Pairing of 62 active spin-½ atoms in shells of a circular trap: quasi-spin bounds

Above four frozen levels, the model keeps six levels at ε = 0, 1, 2, 3, 4, 5 (in model units), with room for Ω = 5, 6, 7, 8, 9, 10 time-reversed pairs. All 62 spin-½ atoms are paired (seniority 0). With p_j pairs in level j, and S₊ = Σ S_j₊ creating a pair in any state,
H = 2 p₂ + 4 p₃ + 6 p₄ + 8 p₅ + 10 p₆ − G S₊S₋, G = 0.06.
Bound the lowest energy E in this sector.

Bounds are rounded outwards (lower ones down, upper ones up), and the terms that go into them to the safe side. Gaps come from the printed numbers, unless stated otherwise.

The levels are quasi-spins 5/2, 3, 7/2, 4, 9/2, 5, with S_j₊S_j₋ = p_j(Ω_j − p_j + 1). The Fermi sea p = (5, 6, 7, 8, 5, 0) gives E ≤ 128 − 0.06·(5·1 + 6·1 + 7·1 + 8·1 + 5·5) = 124.94. The total quasi-spin is ≤ 45/2, so its Casimir gives S₊S₋ ≤ 31·15 = 465 and E ≥ 128 − 0.06·465 = 100.1. The state φ that attains 465 fills each level to 31/45, and has energy (31/45)·260 − 27.9 ≤ 151.212.

Pair vibrations (RPA). Close the lowest five levels, with 35 pairs and energy 160. Let b = S_j₋/√Ω_j above and S_j₊/√Ω_j below. Then b†b is at most the number of excitations and [b, b†] ≤ 1, so Bogoliubov's sum of squares for true bosons, if stable, still bounds H from below. Give the bosons the coupling 0.04, and bound the other 0.02 of G by the Casimir. The modes solve
5/z + 6/(z − 2) + 7/(z − 4) + 8/(z − 6) + 9/(z − 8) + 10/(10 − z) = 1/0.04.
At z = 8.8462 the left side is at most 0.5653 + 0.8764 + 1.4445 + 2.8108 + 10.6358 + 8.6671 < 1/0.04, so this chemical potential is stable, and the roots below that are ≤ 0.1584, 2.2068, 4.2647, 6.3542 and 8.8462. Their shifts from the closed levels give the zero-point energy, and the four missing pairs count at the chemical potential, so E ≥ 160 − 4·8.8462 − (0.1584 − 0) − (2.2068 − 2) − (4.2647 − 4) − (6.3542 − 6) − (8.8462 − 8) − 0.02·465 ≥ 113.484.

Two-level pieces. Write H as a sum of five pieces, each with one step of the spectrum and a share of G, so that E is at least the sum of their minima. With q pairs above level k, a piece is tridiagonal in q, for two quasi-spins that Perron–Frobenius makes maximal.
k | piece | quasi-spins | q | lowest ≥
1 | 2 q − 0.0006 S₊S₋ | 5/2, 20 | 26 to 31 | 51.7626
2 | 2 q − 0.0006 S₊S₋ | 11/2, 17 | 20 to 31 | 39.8128
3 | 2 q − 0.0078 S₊S₋ | 9, 27/2 | 13 to 27 | 24.2241
4 | 2 q − 0.0264 S₊S₋ | 13, 19/2 | 5 to 19 | 6.0099
5 | 2 q − 0.0246 S₊S₋ | 35/2, 5 | 0 to 10 | −4.6308
Piece 1 has diagonal (51.763, 53.7684, 55.7762, 57.7864, 59.799, 61.814) and off-diagonal −0.0006·(√1890, √2912, √3132, √2640, √1550). Shifted by −51.7626, its pivots are 0.000400, 0.305, 4.01, 6.02, 8.04, 10 > 0.
Summing all five, E ≥ 117.178.

Barta. No off-diagonal element of H is positive, so E is at least the least local energy Hψ/ψ of any ψ > 0. With the amplitude Π x_j^p_j on each placement of the 31 pairs, Hψ/ψ = Σ 2ε_j p_j − G[31 + (Σ p_j/x_j)(Σ (Ω_j − p_j) x_j)]. For x = 1, 0.802, 0.608, 0.45, 0.245, 0.0964, the five lowest of the 8,660 fillings p and the highest are
(0, 5, 7, 0, 9, 10): 210 − 0.06·(31 + 158.2168·9.402) ≥ 118.886
(5, 6, 7, 8, 5, 0): 128 − 0.06·(31 + 62.1804·1.944) ≥ 118.887
(1, 4, 7, 0, 9, 10): 208 − 0.06·(31 + 157.9699·9.204) ≥ 118.902
(5, 0, 7, 0, 9, 10): 200 − 0.06·(31 + 156.9823·8.412) ≥ 118.907
(5, 6, 1, 0, 9, 10): 188 − 0.06·(31 + 154.5952·7.248) ≥ 118.909
(0, 4, 7, 8, 9, 3): 186 − 0.06·(31 + 102.1335·7.2788) ≥ 139.535
So E ≥ 118.886.

Cauchy–Schwarz. Here the hole ordering S₊S₋ = S₋S₊ + 17 does better. With weights w = 0.035, 0.055, 0.093, 0.189, 0.333, 0.295 of sum 1, S₋S₊ ≤ Σ S_j₋S_j₊/w_j, so H ≥ Σ f_j(p_j) − 1.02 with convex f_j:
f₁ = −(0.06/0.035)(p + 1)(5 − p), increments −5.143, −1.714, 1.714, 5.143, 8.571
f₂ = 2 p − (0.06/0.055)(p + 1)(6 − p), increments −2.364, −0.182, 2.000, 4.182, 6.364, 8.545
f₃ = 4 p − (0.06/0.093)(p + 1)(7 − p), increments 0.774, 2.065, 3.355, 4.645, 5.935, 7.226, 8.516
f₄ = 6 p − (0.06/0.189)(p + 1)(8 − p), increments 4.095, 4.730, 5.365, 6.000, 6.635, 7.270, 7.905, 8.540
f₅ = 8 p − (0.06/0.333)(p + 1)(9 − p), increments 6.739, 7.099, 7.459, 7.820, …, 9.622
f₆ = 10 p − (0.06/0.295)(p + 1)(10 − p), increments 8.373, 8.780, 9.186, 9.593, …, 12.034
The 31 smallest increments end at 8.541 (next: 8.545) and give p = (4, 5, 7, 8, 6, 1), so E ≥ −8.5715 + 3.4545 + 28 + 48 + 44.2162 + 6.3389 − 1.02 ≥ 120.418.

The projected BCS state (S₁₊ + 0.76 S₂₊ + 0.53 S₃₊ + 0.3 S₄₊ + 0.11 S₅₊ + 0.034 S₆₊)³¹|0⟩/31! has a squared norm of about 5.51×10⁻²¹, the t³¹ coefficient of (1 + t)⁵ (1 + 0.5776 t)⁶ (1 + 0.2809 t)⁷ (1 + 0.09 t)⁸ (1 + 0.0121 t)⁹ (1 + 0.001156 t)¹⁰. It has ⟨p⟩ ≈ 4.96, 5.91, 6.79, 7.30, 5.05, 0.987 and, from unrounded values, Σ 2ε_j⟨p_j⟩ ≤ 133.07543 and ⟨S₊S₋⟩ ≥ 181.46671, so E ≤ 133.07543 − 0.06·181.46671 ≤ 122.1875. Barta's least and greatest local energies Hψ/ψ for a converged ψ > 0 (8,660 components, 0.3 s) give 122.1374 ≤ E ≤ 122.1375, with ⟨p⟩ ≈ 4.96, 5.92, 6.80, 7.34, 4.96, 1.02. That upper bound is a gain of 2.8025 on the sea, of which this projected state misses 1.8%.

The column G = 0.06 gives the gap from each lower bound above to 122.1375, as a share of that gain. The other two use their own gains, and retuned, unrounded bounds.
method | G = 0.015 | G = 0.06 | G = 0.24 | time
Casimir | 6592% | 786% | 72% | <1 ms
bosons | 383% | 309% | 49% | 0.2 s
two-level pieces | 1062% | 177% | 8.9% | 0.3 s
Barta | 488% | 116% | 5.0% | 0.2 s
Cauchy–Schwarz | 527% | 61% | 24% | 0.2 s